Counting the levels of a Cornell potential with a Gaussian contact term for strangeonium

In the continuum in three dimensions, H = −2∇² + V(r), in GeV and GeV⁻¹, for two quarks of mass 0.5, with V(r) = −0.5/r + 0.18r − 0.6e^(−r²). For E = 3.2, 2.6 and 2, limit the number N(ℓ) of levels below E with angular momentum ℓ, and the total Σ(2ℓ + 1)N(ℓ).

Limits and their constants are rounded outwards to the digits shown (lower ones down, upper ones up), before being turned into whole counts. The tables' limits and the percentages come from the printed numbers.

In t = ln r, N(ℓ) counts the levels of −d²/dt² − q below −λ², where λ = ℓ + ½ and q = r²(E − V)/2. At E = 3.2, q = 0.01r(25 + 160r − 9r² + 30r e^(−r²)), which peaks at r ≈ 12 and vanishes at 17.9. As q ≤ 77.89 ≤ 9.5², only ℓ ≤ 8 can count (Hardy). Each nodal interval needs its own share of ∫q₊^p dt, where q₊ = max(q, 0) (Bargmann for p = 1, otherwise Glaser–Martin–Grosse–Thirring):
∫q₊ dt ≈ 88.894, times 1/2, gives N ≤ 44.45/λ
∫q₊² dt ≈ 4646.9, times 3/16, gives N ≤ 871.3/λ³
∫q₊⁴ dt ≈ 1.9435×10⁷, times 945/8192, gives N ≤ 2242000/λ⁷
∫√q₊ dt ≈ 15.916, times 2/π, gives N ≤ 10.14, as V is monotonic (Calogero–Cohn)
Solvable wells in t, with y ∝ r^b, give both limits. Morse's c + A(2y − y²) has ⌈(√A − √(λ² − c))/|b| − ½⌉ levels. A negative count means none. Interval arithmetic proves:
(a) Aimed at ℓ = 0, y = (r/12)² allows q ≥ 77(2y − y²), so N ≥ ⌈3.887 − λ/2⌉.
(b) Aimed at ℓ = 0, y = (r/12)^(3/2) allows q ≤ 0.01 + 79(2y − y²), so N ≤ ⌈5.426 − 2√(λ² − 0.01)/3⌉.
The table has the three integral limits that depend on λ, which are to be rounded down, and the lettered ones, which are to be rounded up. Then come the range that all the limits prove, Calogero and Cohn's included, and the true N from a validated node count.
ℓ | p=1 | p=2 | p=4 | (a) | (b) | proved | N
0 | 88.9 | 6980 | 287000000 | 3.63 | 5.10 | 4–6 | 5
1 | 29.7 | 259 | 132000 | 3.13 | 4.43 | 4–5 | 4
2 | 17.8 | 55.8 | 3680 | 2.63 | 3.77 | 3–4 | 4
3 | 12.7 | 20.4 | 349 | 2.13 | 3.10 | 3–4 | 3
4 | 9.88 | 9.57 | 59.9996 | 1.63 | 2.43 | 2–3 | 2
5 | 8.09 | 5.24 | 14.8 | 1.13 | 1.76 | 2 | 2
6 | 6.84 | 3.18 | 4.58 | 0.63 | 1.10 | 1–2 | 1
7 | 5.93 | 2.07 | 1.68 | 0.13 | 0.43 | 1 | 1
8 | 5.23 | 1.42 | 0.70 | −0.37 | −0.24 | 0 | 0
The total, 126, is bracketed by 4 + 12 + 15 + 21 + 18 + 22 + 13 + 15 = 120 and 6 + 15 + 20 + 28 + 27 + 22 + 26 + 15 = 159. For ℓ ≤ 8, Bargmann alone allows 751, and all the integrals 350. Numerically, as λ rises from ½, N drops at λ ≈ 0.89, 2.67, 4.46, 6.22 and 7.96. These have Σλ ≈ 22.20 and Σλ³ ≈ 853.5, which are 50% and 98% of their Lieb–Thirring limits, 44.45 and 871.3.

At E = 2.6, q = 0.01r(25 + 130r − 9r² + 30r e^(−r²)), which peaks at r ≈ 9.7 and vanishes at 14.6. As q ≤ 42.61 ≤ 7.5², only ℓ ≤ 6 can count. The integrals are about 48.991, 1396.4, 1745880 and 11.956, so N ≤ 24.496/λ, 261.9/λ³, 201400/λ⁷ and 7.62.
(a) Aimed at ℓ = 4, y = (r/9.7)² allows q ≥ −0.41 + 43(2y − y²), so N ≥ ⌈2.778 − √(λ² + 0.41)/2⌉.
(b) Aimed at ℓ = 0, y = (r/10)² allows q ≥ 42(2y − y²), so N ≥ ⌈2.740 − λ/2⌉.
(c) Aimed at ℓ = 0, y = (r/9.7)^(3/2) allows q ≤ 0.01 + 43(2y − y²), so N ≤ ⌈3.872 − 2√(λ² − 0.01)/3⌉.
ℓ | p=1 | p=2 | p=4 | (a) | (b) | (c) | proved | N
0 | 48.992 | 2100 | 25800000 | 2.37 | 2.49 | 3.55 | 3–4 | 3
1 | 16.4 | 77.6 | 11800 | 1.96 | 1.99 | 2.88 | 2–3 | 3
2 | 9.80 | 16.8 | 330 | 1.48 | 1.49 | 2.21 | 2–3 | 2
3 | 6.999 | 6.11 | 31.4 | 0.99 | 0.99 | 1.54 | 1–2 | 2
4 | 5.45 | 2.88 | 5.39 | 0.50 | 0.49 | 0.88 | 1 | 1
5 | 4.46 | 1.58 | 1.33 | 0.009 | −0.01 | 0.21 | 1 | 1
6 | 3.77 | 0.96 | 0.42 | −0.49 | −0.51 | −0.46 | 0 | 0
The total, 56, is bracketed by 3 + 6 + 10 + 7 + 9 + 11 = 46 and 4 + 9 + 15 + 14 + 9 + 11 = 62.

At E = 2, q = 0.25r + r² − 0.09r³ + 0.3r²e^(−r²), which peaks at r ≈ 7.5 and vanishes at 11.4. As q ≤ 20.16 ≤ 4.5², only ℓ ≤ 3 can count. The integrals are about 23.535, 315.44, 88125 and 8.4492, so N ≤ 11.77/λ, 59.15/λ³, 10170/λ⁷ and 5.38.
(a) Aimed at ℓ = 0, y = (r/7.5)² allows q ≥ 20(2y − y²), so N ≥ ⌈1.736 − λ/2⌉.
(b) Aimed at ℓ = 0, y = (r/7.5)^(3/2) allows q ≤ 0.01 + 21(2y − y²), so N ≤ ⌈2.556 − 2√(λ² − 0.01)/3⌉.
ℓ | p=1 | p=2 | p=4 | (a) | (b) | proved | N
0 | 23.6 | 474 | 1310000 | 1.48 | 2.23 | 2–3 | 2
1 | 7.85 | 17.6 | 596 | 0.98 | 1.56 | 1–2 | 2
2 | 4.71 | 3.79 | 16.7 | 0.48 | 0.90 | 1 | 1
3 | 3.37 | 1.38 | 1.59 | −0.02 | 0.23 | 0–1 | 1
The total, 20, is bracketed by 2 + 3 + 5 = 10 and 3 + 6 + 5 + 7 = 21.